Rydberg blockade on a 48-site patch of the kagome lattice, at detuning Δ = 1.5

48 atoms sit on a triangular grid of spacing 1 (dots are empty):
 .   .   1   2   3   .   .   .
   .   .   4   .   5   .   .
 .   6   7   8   9  10  11   .
   .  12   .  13   .  14   .
15  16  17  18  19  20  21  22
  23   .  24   .  25   .  26
27  28  29  30  31  32  33  34
   .  35   .  36   .  37   .
 .  38  39  40  41  42  43   .
   .   .  44   .  45   .   .
 .   .   .  46  47  48   .   .
A radius of 2.3 blockades 253 pairs. No such pair may be doubly excited. In units of half the Rabi frequency, H = −Σ σˣᵢ − Δk on the allowed configurations, where k counts excited atoms and Δ = 1.5. Bound the lowest energy E₀.

Bounds, including those on Hψ/ψ, ⟨k⟩ and the cliques' levels, are rounded outwards (lower ones down, upper ones up). Widths come from the printed bounds.

Keeping the blockade only inside the cliques {1,2,3,4,8}, {5,9,10,11,14}, {6,7,12,16,17}, {13,18,19,20,25}, {15,23,27,28}, {21,22,26,34}, {24,29,30,31,36}, {32,33,37,42,43}, {35,38,39,40,44}, {41,45,46,47,48} enlarges the space, which can only lower the energy. Each clique is then a superatom whose drive grows as √size, with lowest level −(1.5 + √(2.25 + 4×5))/2 > −3.109 and −(1.5 + √(2.25 + 4×4))/2 > −2.887, so E₀ ≥ −8×3.109 − 2×2.887 = −30.646.

Off-diagonal elements are ≤ 0, so E₀ ≥ min Hψ/ψ for any ψ > 0 (Barta). The N(k) configurations with k excitations leave at most F(k) atoms free to be excited. Take ψ = 0.64ᵏ. Then Hψ/ψ (last column) is lowest for an excited set that leaves the most free:
k | N | such a set | F | −k/0.64 − 1.5k − 0.64F ≥
0 | 1 | {} | 48 | −30.72
1 | 48 | {1} | 41 | −29.31
2 | 875 | {1,5} | 35 | −28.53
3 | 7768 | {1,5,22} | 29 | −27.75
4 | 35,914 | {2,6,23,38} | 25 | −28.25
5 | 86,476 | {2,6,23,38,46} | 20 | −28.12
6 | 104,426 | {2,6,11,13,23,38} | 15 | −27.98
7 | 58,302 | {2,6,10,18,22,23,38} | 10 | −27.84
8 | 13,056 | {2,6,11,13,23,26,30,38} | 6 | −28.34
9 | 1032 | {2,6,11,13,23,26,38,43,46} | 3 | −29.49
10 | 36 | {2,6,10,18,22,23,36,38,43,46} | 0 | −30.63
So this ψ gives E₀ ≥ −30.72. From above, ψ = 0.6ᵏ weights the rows by N×0.36ᵏ ≈ 1, 17.3, 113, 362, 603, 523, 227, 45.7, 3.68, 0.105, 0.00132. The unrounded weights give ⟨k⟩ ≥ 4.255, so E₀ ≤ −(1.5 + 2/0.6)⟨k⟩ ≤ −20.56.

Now let ψ be any function of k. Barta gives E₀ ≥ −28.12 if every ratio r(k) = ψ(k+1)/ψ(k) has F(k)r(k) ≤ 28.12 − 1.5k − k/r(k−1). Rounding each down:
  r(0) = 28.12/48 → 0.5858
  r(1) = (28.12 − 1.5 − 1/0.5858)/41 → 0.6076
  r(2) = (28.12 − 3 − 2/0.6076)/35 → 0.6236
  r(3) = (28.12 − 4.5 − 3/0.6236)/29 → 0.6485
  r(4) = (28.12 − 6 − 4/0.6485)/25 → 0.638
  r(5) = (28.12 − 7.5 − 5/0.638)/20 → 0.6391
  r(6) = (28.12 − 9 − 6/0.6391)/15 → 0.6487
  r(7) = (28.12 − 10.5 − 7/0.6487)/10 → 0.6829
  r(8) = (28.12 − 12 − 8/0.6829)/6 → 0.7342
  r(9) = (28.12 − 13.5 − 9/0.7342)/3 → 0.7872
and finally 28.12 − 15 − 10/0.7872 ≈ 0.42 ≥ 0. This is a tridiagonal eigenproblem with squared off-diagonals (k+1)F(k) = 48, 82, 105, 116, 125, 120, 105, 80, 54, 30. Rayleigh's upper bound replaces F(k) by its mean (k+1)N(k+1)/N(k), giving 48, 72.9, 79.9, 74.0, 60.2, 43.5, 27.4, 14.3, 6.40, 3.49.

Barta's and Rayleigh's bounds, each optimized separately, with parameters counted after symmetry and widths relative to the 7.2047 that driving provably gains below −15:
  ψ(k), from the two tridiagonal eigenvalues (10 parameters): [−28.1156, −20.7053], 103%
  a factor per excited atom (24 parameters, 2 s): [−28.4669, −22.0109], 90%
  × a function of k (33 parameters, 6 s): [−26.0883, −22.0391], 56%
  × a factor per free atom (57 parameters, 8 s): [−23.5133, −22.1679], 19%
  eigenvector (all 307,934 configurations, 2 s): [−22.2048, −22.2047]

Elsewhere ψ(k) gives [−9.17, −8.20] at Δ = −4, [−20.08, −15.43] at Δ = 0, [−31.35, −23.10] at Δ = 2 and [−201.49, −200.17] at Δ = 20. For large Δ the ends approach −10Δ − 30/Δ and −10Δ − 3.49/Δ.